Cutting a C₂₄H₁₆ dianion with five hexagons into fragments: lower bounds in the extended Hubbard model

The neutral parent is C₂₄H₁₆, with the SMILES C=C1C=CC(=C2C=CC3=CC=CC4=CC5=CC=CC=C5C2=C34)C=C1. Its 24 carbons, numbered in that order, have one π orbital each, and the 28 bonds are 1–2–…–22, 23–24, 2–24, 5–23, 6–21, 9–22, 13–22 and 15–20. The Hamiltonian is H = −t Σ hᵢⱼ + U Σ nᵢ↑nᵢ↓ + V Σ (nᵢ − 1)(nⱼ − 1), where hᵢⱼ = Σσ (c†ᵢσ cⱼσ + h.c.) hops along a bond. Here t = 1, U = 3 and V = 1 on the bonds, so energies are in units of t.

We bound E₀, the lowest energy of this finite lattice model with 26 π electrons, using interacting pieces of at most six atoms.

Bounds are rounded outwards (lower ones down, upper ones up, after a tiny safety margin that can shift even round values). Gaps and percentages come from the printed numbers.

From above, the best determinant found gives −16.297 and a matrix-product state of bond dimension 300 gives E₀ ≤ −18.143, with a hopping energy of −31.0. For a lower bound, put xᵢ = nᵢ − 1 and qᵢ = xᵢ²/2. Since Σxᵢ = 2, the on-site terms equal 3Σqᵢ + 3, and any multiple μ(Σxᵢ − 2) can be subtracted. If H is cut into pieces, E₀ is at least the sum of their lowest eigenvalues, each taken over all electron numbers N and spins S (Anderson's bound).

Start with the bonds. Each term is shared equally among those of the 28 pieces that contain it. Here μ = 3, which leaves a constant of 9. Like pieces share a row.

piece | how many | N, S | energy ≥
−h₁₂ + 3q₁ + q₂ − 3x₁ − x₂ + x₁x₂ | 1 | 2, 0 | −2.142
−h₂₃ + q₂ + (3/2)q₃ − x₂ − (3/2)x₃ + x₂x₃ | 12 | 2, 0 | −1.934
−h₃₄ + (3/2)(q₃ + q₄) − (3/2)(x₃ + x₄) + x₃x₄ | 8 | 2, 0 | −1.766
−h₅₆ + q₅ + q₆ − (x₅ + x₆) + x₅x₆ | 7 | 2, 0 | −2.001

So E₀ ≥ 9 − 2.142 − 12×1.934 − 8×1.766 − 7×2.001 = −44.485. The pieces' ground states disagree: ⟨q₂⟩ is 0.248 in {2, 3} but 0.308 in {1, 2} (the symmetry-averaged trial state has 0.209). Moving a little of a term to the piece where it contributes the higher energy raises the sum.

The next table tunes the shares, then adds a free-electron piece that spans the whole graph (its minimum is −Σ|one-electron levels|), and then lets overlapping pieces trade terms Sᵢ·Sⱼ, xᵢxⱼ and longer hops that cancel in the sum. Each entry has its own tuned μ. A piece that lies inside a larger one is dropped. A linking piece is a bond that those rings miss, with its neighbours if that makes at most six.

pieces | how many | atoms in each | equal | tuned | free piece | trades | gap/hopping energy | seconds
bonds | 28 | 2 | −44.43 | −43.97 | −25.92 | −25.92 | 25% | 7.2
stars (an atom and its neighbours) | 23 | 3–4 | −25.05 | −22.44 | −22.07 | −21.42 | 11% | 11
connected triples | 41 | 3 | −29.10 | −26.97 | −23.50 | −22.79 | 15% | 15
hexagons with linking pieces | 7 | 4–6 | −23.36 | −22.10 | −20.99 | −20.50 | 7.6% | 31
connected sets of four | 69 | 4 | −29.17 | −21.90 | −21.62 | −20.69 | 8.2% | 180
bonds with all their neighbours | 27 | 4–6 | −25.12 | −21.40 | −21.15 | −19.93 | 5.8% | 110

For the bonds with all their neighbours, the three steps remove 53%, 4% and 17% of the equal shares' gap.

Here is a whole certificate on the hexagons with linking pieces, with the shares from the column “tuned” rounded. Here μ = 1.4, which leaves a constant of 5.8. A piece's slack is its mean in the trial state less its bound.

piece | copies | N, S | energy ≥ | slack
−h₁₂ − 0.4(h₂₃ + h₂,₂₄) + 3q₁ + 2.7q₂ + 0.3(q₃ + q₂₄) − 1.4x₁ − x₂ + x₁x₂ + 0.7(x₂x₃ + x₂x₂₄) | 1 | 3, 1/2 | −1.809 | 0.178
−0.6(h₂₃ + h₂,₂₄) − (h₃₄ + h₂₃,₂₄) − 0.7(h₄₅ + h₅,₂₃) + 0.3q₂ + 2.7(q₃ + q₂₄) + 2.8(q₄ + q₂₃) + 1.1q₅ − 0.4x₂ − 1.4(x₃ + x₂₄) − 1.3(x₄ + x₂₃) − 0.7x₅ + 0.3(x₂x₃ + x₂x₂₄) + x₃x₄ + x₂₃x₂₄ + 0.7(x₄x₅ + x₅x₂₃) | 1 | 7, 1/2 | −4.518 | 0.255
−0.3(h₄₅ + h₅,₂₃) − h₅₆ − 0.6h₆₇ − 0.7h₆,₂₁ + 0.2(q₄ + q₂₃) + 1.9q₅ + 2.5q₆ + 0.3q₇ + 0.4q₂₁ − 0.1(x₄ + x₇ + x₂₁ + x₂₃) − 0.7x₅ − 0.9x₆ + 0.3(x₄x₅ + x₅x₂₃) + x₅x₆ + 0.5x₆x₇ + 0.7x₆x₂₁ | 1 | 7, 1/2 | −2.755 | 0.511
−0.4h₆₇ − 0.3h₆,₂₁ − (h₇₈ + h₈₉) − 0.5h₉,₂₂ − 0.2h₂₁,₂₂ + 0.5(q₆ + q₂₁) + 2.7q₇ + 3q₈ + 1.4q₉ + 0.7q₂₂ − 0.5(x₆ + x₉) − 1.3x₇ − 1.4x₈ − 0.4x₂₁ − 0.3x₂₂ + 0.5x₆x₇ + 0.3(x₆x₂₁ + x₂₁x₂₂) + x₇x₈ + x₈x₉ + 0.4x₉x₂₂ | 1 | 7, 1/2 | −3.521 | 0.571
−(h₉,₁₀ + h₁₀,₁₁ + h₁₁,₁₂ + h₁₂,₁₃) − 0.5h₉,₂₂ − 0.6h₁₃,₂₂ + 1.6q₉ + 3(q₁₀ + q₁₁ + q₁₂) + 1.7q₁₃ + 1.3q₂₂ − 0.9x₉ − 1.4(x₁₀ + x₁₁ + x₁₂) − 0.7x₁₃ − 0.6x₂₂ + x₉x₁₀ + x₁₀x₁₁ + x₁₁x₁₂ + x₁₂x₁₃ + 0.6(x₉x₂₂ + x₁₃x₂₂) | 1 | 7, 1/2 | −5.044 | 0.729
−(h₁₃,₁₄ + h₁₄,₁₅ + h₂₀,₂₁) − 0.4(h₁₃,₂₂ + h₁₅,₂₀) − 0.8h₂₁,₂₂ + 1.3q₁₃ + 3q₁₄ + 1.4q₁₅ + 1.6q₂₀ + 2.1q₂₁ + q₂₂ − 0.7x₁₃ − 1.4x₁₄ − 0.6x₁₅ − 0.5(x₂₀ + x₂₂) − 0.9x₂₁ + x₁₃x₁₄ + x₁₄x₁₅ + x₂₀x₂₁ + 0.4x₁₃x₂₂ + 0.5x₁₅x₂₀ + 0.7x₂₁x₂₂ | 1 | 6, 0 | −5.008 | 1.411
−(h₁₅,₁₆ + h₁₆,₁₇ + h₁₇,₁₈ + h₁₈,₁₉ + h₁₉,₂₀) − 0.6h₁₅,₂₀ + 1.6q₁₅ + 3(q₁₆ + q₁₇ + q₁₈ + q₁₉) + 1.4q₂₀ − 0.8x₁₅ − 1.4(x₁₆ + x₁₇ + x₁₈ + x₁₉) − 0.9x₂₀ + x₁₅x₁₆ + x₁₆x₁₇ + x₁₇x₁₈ + x₁₈x₁₉ + x₁₉x₂₀ + 0.5x₁₅x₂₀ | 1 | 7, 1/2 | −5.449 | 0.505

So E₀ ≥ 5.8 − 1.809 − 4.518 − 2.755 − 3.521 − 5.044 − 5.008 − 5.449 = −22.304. The slacks add up to 4.160, which is this certificate's gap up to rounding, and 34% of that lies in the piece on {13, 14, 15, 20, 21, 22}. The best entry in the table of all the cuts gives −19.93 ≤ E₀ ≤ −18.143.